Conserved strings in a cluster–Ising model on a square

Each site has a spin ½ with Pauli matrices X, Y, Z, and a string is a product of these. Find the lowest eigenvalue E₀, and the next, of
  (a) H = −2X₁Z₂Z₄ − 3Z₁X₂Z₃ − 3Z₂X₃Z₄ − 2Z₁Z₃X₄ − 2X₁X₂ − 2X₁X₄ − 4X₂X₃ − 2X₃X₄
  (b) H = −X₁Z₂Z₄ − Z₁X₂Z₃ − Z₂X₃Z₄ − Z₁Z₃X₄ + X₁X₂ + X₁X₄ + X₂X₃ + X₃X₄
  (c) H = −X₁Z₂Z₄ − Z₁X₂Z₃ − Z₂X₃Z₄ − Z₁Z₃X₄ + 2X₁X₂ + 2X₁X₄ + 2X₂X₃ + 2X₃X₄

Lower bounds are rounded down. Percentages come from the rounded numbers as printed.

(a) A sum Σ aP of mutually anticommuting strings squares to Σ a², so it is at least −√(Σ a²). Splitting the terms into such groups,
  −2X₁X₂ − 3Z₁X₂Z₃ ≥ −√(4 + 9) = −√13
  −4X₂X₃ − 3Z₂X₃Z₄ ≥ −√(16 + 9) = −5
  −2X₁X₄ − 2Z₁Z₃X₄ ≥ −√(4 + 4) = −2√2
  −2X₃X₄ − 2X₁Z₂Z₄ ≥ −√(4 + 4) = −2√2
and E₀ ≥ −5 − 4√2 − √13 ≥ −14.2625.

The independent strings q₁ = X₁X₃, q₂ = X₂X₄ and q₃ = Y₁Y₂Z₃Z₄ commute with each other and with every term, so each can be set to ±1. Since Z₁X₂Z₃ = q₃·X₁Z₂Z₄, Z₂X₃Z₄ = q₁·X₁Z₂Z₄, Z₁Z₃X₄ = q₂q₃·X₁Z₂Z₄, X₁X₄ = q₂·X₁X₂, X₂X₃ = q₁·X₁X₂, X₃X₄ = q₁q₂·X₁X₂,
  H = (−2 − 3q₃ − 3q₁ − 2q₂q₃)X₁Z₂Z₄ + (−2 − 2q₂ − 4q₁ − 2q₁q₂)X₁X₂.
Here X₁Z₂Z₄ and X₁X₂ anticommute. In a sector their sum is traceless, and gives a square root with either sign.

Each row is a sector. Its lowest level is the constant, if any, minus the length of each vector of coefficients.
q₁ q₂ q₃ | coefficients of X₁Z₂Z₄, X₁X₂ | lowest level
+ + + | (−10, −10) | −10√2 ≈ −14.142
+ + − | (0, −10) | −10
+ − + | (−6, −2) | −2√10 ≈ −6.325
+ − − | (−4, −2) | −2√5 ≈ −4.472
− + + | (−4, 2) | −2√5 ≈ −4.472
− + − | (6, 2) | −2√10 ≈ −6.325
− − + | (0, 2) | −2
− − − | (2, 2) | −2√2 ≈ −2.828

Each choice of the q's and of the roots' signs holds one state. So E₀ = −10√2 ≈ −14.1421, with one state. The next level is −10, and the gap is −10 + 10√2 ≈ 4.1421. The first bound was 0.85% too low.

(b) Grouping the terms,
  X₁X₂ − Z₁X₂Z₃ ≥ −√(1 + 1) = −√2
  X₂X₃ − Z₁Z₃X₄ ≥ −√(1 + 1) = −√2
  X₁X₄ − X₁Z₂Z₄ ≥ −√(1 + 1) = −√2
  X₃X₄ − Z₂X₃Z₄ ≥ −√(1 + 1) = −√2
and E₀ ≥ −4√2 ≥ −5.6569.

As before,
  H = (−1 − q₃ − q₁ − q₂q₃)X₁Z₂Z₄ + (1 + q₂ + q₁ + q₁q₂)X₁X₂.

q₁ q₂ q₃ | coefficients of X₁Z₂Z₄, X₁X₂ | lowest level
+ + + | (−4, 4) | −4√2 ≈ −5.657
+ + − | (0, 4) | −4
+ − + | (−2, 0) | −2
+ − − | (−2, 0) | −2
− + + | (−2, 0) | −2
− + − | (2, 0) | −2
− − + | (0, 0) | 0
− − − | (0, 0) | 0

Each choice of the q's and of the roots' signs holds one state. So E₀ = −4√2 ≈ −5.6569, with one state. The next level is −4, and the gap is −4 + 4√2 ≈ 1.6569. The first bound was already exact.

(c) Grouping the terms,
  2X₁X₂ − Z₁X₂Z₃ ≥ −√(4 + 1) = −√5
  2X₂X₃ − Z₁Z₃X₄ ≥ −√(4 + 1) = −√5
  2X₁X₄ − X₁Z₂Z₄ ≥ −√(4 + 1) = −√5
  2X₃X₄ − Z₂X₃Z₄ ≥ −√(4 + 1) = −√5
and E₀ ≥ −4√5 ≥ −8.9443.

As before,
  H = (−1 − q₃ − q₁ − q₂q₃)X₁Z₂Z₄ + (2 + 2q₂ + 2q₁ + 2q₁q₂)X₁X₂.

q₁ q₂ q₃ | coefficients of X₁Z₂Z₄, X₁X₂ | lowest level
+ + + | (−4, 8) | −4√5 ≈ −8.944
+ + − | (0, 8) | −8
+ − + | (−2, 0) | −2
+ − − | (−2, 0) | −2
− + + | (−2, 0) | −2
− + − | (2, 0) | −2
− − + | (0, 0) | 0
− − − | (0, 0) | 0

Each choice of the q's and of the roots' signs holds one state. So E₀ = −4√5 ≈ −8.9443, with one state. The next level is −8, and the gap is −8 + 4√5 ≈ 0.9443. The first bound was already exact.